Stability against breakup of a negative biexciton with hole masses 3 and 1 and electron mass 10

Five point charges move in continuous three-dimensional space, with H = Σ pᵢ²/2mᵢ + Σᵢ<ⱼ qᵢqⱼ/rᵢⱼ and ħ = 1. Particles 1 to 5 have charges −1, −1, −1, +1, +1 and masses 10, 10, 10, 3, 1. E is the bottom of the spectrum, at zero total momentum. No exclusion principle is imposed, as if identical particles were bosons or all had different internal states. Labels such as 14 name groups of particles. Is there a bound state, and by how much?

All bounds are rounded outwards (lower ones down, upper ones up). Percentages come from the printed numbers and, except the first trial function's, are rounded down.

By the HVZ theorem the continuum starts at the lowest breakup into two fragments. A trial energy proves binding only against lower bounds on those. A fragment with no attraction counts as 0, and a pair with attraction −g/r and ν = 1/mᵢ + 1/mⱼ has −g²/(2ν). Triples are bounded below by a verified local energy (Barta) or by their pairs, and quadruples by a splitting into triples. Upper bounds come from Gaussians or from their own breakups. Rounded outwards:
14, 24, 34: g = 1, ν = 13/30, energy [−1.15385, −1.15384]
15, 25, 35: g = 1, ν = 1.1, energy [−0.45455, −0.45454]
124, 134, 234: [−1.23967, −1.23478], at least 7.0% below its pair 14
125, 135, 235: [−0.50327, −0.50179], at least 10% below its pair 15
145, 245, 345: [−1.15558, −1.15384], not shown to be below its pair 14
1234: [−1.81493, −1.23478]
1235: [−0.78356, −0.50179]
1245, 1345, 2345: [−1.95716, −1.70014]

The breakups, up to symmetry, are:
fragments | their charges | energy
1245 + 3 | 0, −1 | [−1.95716, −1.70014]
124 + 35 | −1, 0 | [−1.69422, −1.68932]
125 + 34 | −1, 0 | [−1.65712, −1.65563]
1234 + 5 | −2, +1 | [−1.81493, −1.23478]
145 + 23 | +1, −2 | [−1.15558, −1.15384]
1235 + 4 | −2, +1 | [−0.78356, −0.50179]
123 + 45 | −3, +2 | 0
The threshold is in [−1.95716, −1.70014].

A first trial function is exp(−Σ aᵢⱼrᵢⱼ²), with a₁₄ = a₂₄ = a₃₄ = 0.30, a₁₅ = a₂₅ = a₃₅ = 0.092 and the rest zero. Its kinetic energy is (3/2)Σaν ≈ (3/2)(3 × 0.30 × 13/30 + 3 × 0.092 × 1.1) ≈ 1.040. Each ⟨1/r⟩ is √(8/(πΩ)), where Ω is the pair's resistance in a network of conductances aᵢⱼ: Ω₁₂ = Ω₁₃ = Ω₂₃ = 5.102, Ω₁₄ = Ω₂₄ = Ω₃₄ = 2.812, Ω₁₅ = Ω₂₅ = Ω₃₅ = 5.324, Ω₄₅ = 4.734. The potential energy is 3 × 0.7065 − 3 × 0.9516 − 3 × 0.6916 + 0.7334 ≈ −2.077. The total, about −1.037, is 47% short of −1.95716.

Sums of such Gaussians, symmetrized and with every aᵢⱼ locally optimized as a random search adds terms, under a growing cap on their widths, give in ball arithmetic the upper bounds U. Margins are relative, and rounded down.
Gaussians | U | margin below −1.95716 | below −1.70014 (no proof) | seconds
1 | −1.455 | −25.7% | −14.5% | 0.02
4 | −1.690 | −13.7% | −0.597% | 0.1
12 | −1.765 | −9.82% | 3.81% | 0.9
35 | −1.79247 | −8.42% | 5.43% | 2.9
100 | −1.79773 | −8.15% | 5.74% | 8.6
300 | −1.79847 | −8.11% | 5.78% | 46

The best U is 0.098 below the fragments' own upper bound, but two upper bounds prove nothing. Binding stays unproved until 1245 + 3 can be shown to lie above −1.79847. A separate splitting of H into triples gives E ≥ −2.9252, so the binding energy is at most 1.23.

In the last trial state (⟨1/r⟩ is rounded so as to raise the energy, and ⟨r⟩ is uncertified):
pairs | qᵢqⱼ | ⟨1/r⟩ | ⟨r⟩ | ⟨r⟩ of the pair alone
12, 13, 23 | +1 | 0.63004 | 2.00 | –
14, 24, 34 | −1 | 1.2898 | 1.41 | 0.650
15, 25, 35 | −1 | 0.75646 | 1.92 | 1.65
45 | +1 | 0.65191 | 2.02 | –